Hydrogen in a hard sphere with a field gradient and a magnetic field

In atomic units and without spin, H = ½(p + A)² − 1/r + 0.007(2z² − x² − y²), with A = 0.2(−y, x, 0), in the continuum ball r < 6, with ψ = 0 at its wall. Enclose E, the lowest level with L_z = −2 and even parity in z. Levels are counted within that sector.

Bounds are rounded outwards (lower ones and floors down, upper ones up). Gaps come from the printed numbers.

Split off U = 0.007(2z² − x² − y²) + 0.02(x² + y²), which is at least −0.252 in the ball. The rest, including 0.2L_z, separates, and local energies bound its first levels:
level | orbital | at least | with U = −0.252
1 | 3d | −0.2197 | −0.4717
2 | 5g | 0.2875 | 0.0355
3 | 4d | 0.4020 | 0.1500
4 | 7i | 0.9092 | 0.6572

Try f = r²(6 − r)Y(2, −2), where Y(ℓ, m) are normalized spherical harmonics with Condon–Shortley signs.
  (2z² − x² − y²)Y(2, −2) = r²[−(4/7)Y(2, −2) + (2√3/7)Y(4, −2)], and ⟨r²⟩ = 1008/55.
  (x² + y²)Y(2, −2) = r²[(6/7)Y(2, −2) − (2√3/21)Y(4, −2)], and ⟨r²⟩ = 1008/55.
With ⟨½p²⟩ = 1/2 and ⟨1/r⟩ = 1/4, ⟨H⟩ ≈ 0.5 − 0.25 − 0.4 − 0.073309 + 0.31418, so E ≤ 0.0909, and the variance is 0.1737. Temple's bound E ≥ ⟨H⟩ − variance/(ρ − ⟨H⟩) needs a floor ρ under level 2 but above ⟨H⟩, and 0.0355 is too low.

To raise it, replace U by sU − 0.252(1 − s), so that every level rises with s. A floor ρ for one level then stays valid at larger s. There, each negative root of (H − ρ)v = μ(H − ρ)²v in a basis gives a floor ρ + 1/μ for one of the levels below (Lehmann). With 56 polynomials, and each s chosen beforehand from their Ritz values:
s | floor used | new floors, from level 1 | seconds, given the matrices
1 | 0.6572 for level 4 | −0.0420, 0.5266, 0.5786 | 0.003
With ρ = 0.5266 as the floor for level 2, the single function f gives about 0.09087 − 0.1737/0.4357, so E ≥ −0.31. Two orthogonal functions, each normalized, do better:
function | row of H | row of H² | coefficient
r²(6 − r)Y(2, −2) | 0.0909, 0.3284 | 0.18200, 0.62171 | 20
r²(6 − r)(r − 21/5)Y(2, −2) | 0.3284, 0.8466 | 0.62171, 2.32325 | −5
That mixture has ⟨H⟩ ≈ −8.155/425 ≈ −0.0192, ⟨H²⟩ ≈ 6.53925/425 ≈ 0.01539 and variance 0.0150, so −0.047 ≤ E ≤ −0.019.

Lehmann's lower bound is Temple's for the best mixture. Here it and Ritz's upper bound use polynomials in r, x, y and z that vanish at the wall, and Δ ≈ 0.569 is the distance to level 2.
degree | functions | Lehmann from 0.0355 | Lehmann from 0.5266 | Ritz | gap/Δ | seconds, given the matrices
3 | 1 | no bound | −0.31 | 0.10 | 0.72 | 0.003
4 | 2 | −0.27 | −0.047 | −0.031 | 0.028 | 0.004
5 | 4 | −0.0452 | −0.04219 | −0.04187 | 5.6e-4 | 0.003
6 | 6 | −0.0449 | −0.04219 | −0.04188 | 5.4e-4 | 0.003
7 | 9 | −0.04207 | −0.041952 | −0.041936 | 2.8e-5 | 0.004
9 | 16 | −0.0419384 | −0.04193751 | −0.04193737 | 2.5e-7 | 0.004

The best function has ⟨2z² − x² − y²⟩ ≈ −7.31 (f has −10.5) and ⟨x² + y²⟩ ≈ 10.9 (f has 15.7), and its largest weights are 0.999983 on Y(2, −2) and 1.7e-5 on Y(4, −2) (uncertified).

Scaling the applied fields:
factor | steps in s | level 2's floor before | after | lower | upper
0.1 | 0 | 0.6223 | 0.6223 | 0.137007 | 0.137008
0.3 | 1 | 0.4919 | 0.5942 | 0.065003 | 0.065004
0.7 | 1 | 0.2311 | 0.5304 | −0.021517 | −0.021516
1 | 1 | 0.0355 | 0.5266 | −0.041938 | −0.041937
1.3 | 2 | −0.1601 | 0.5508 | −0.033876 | −0.033875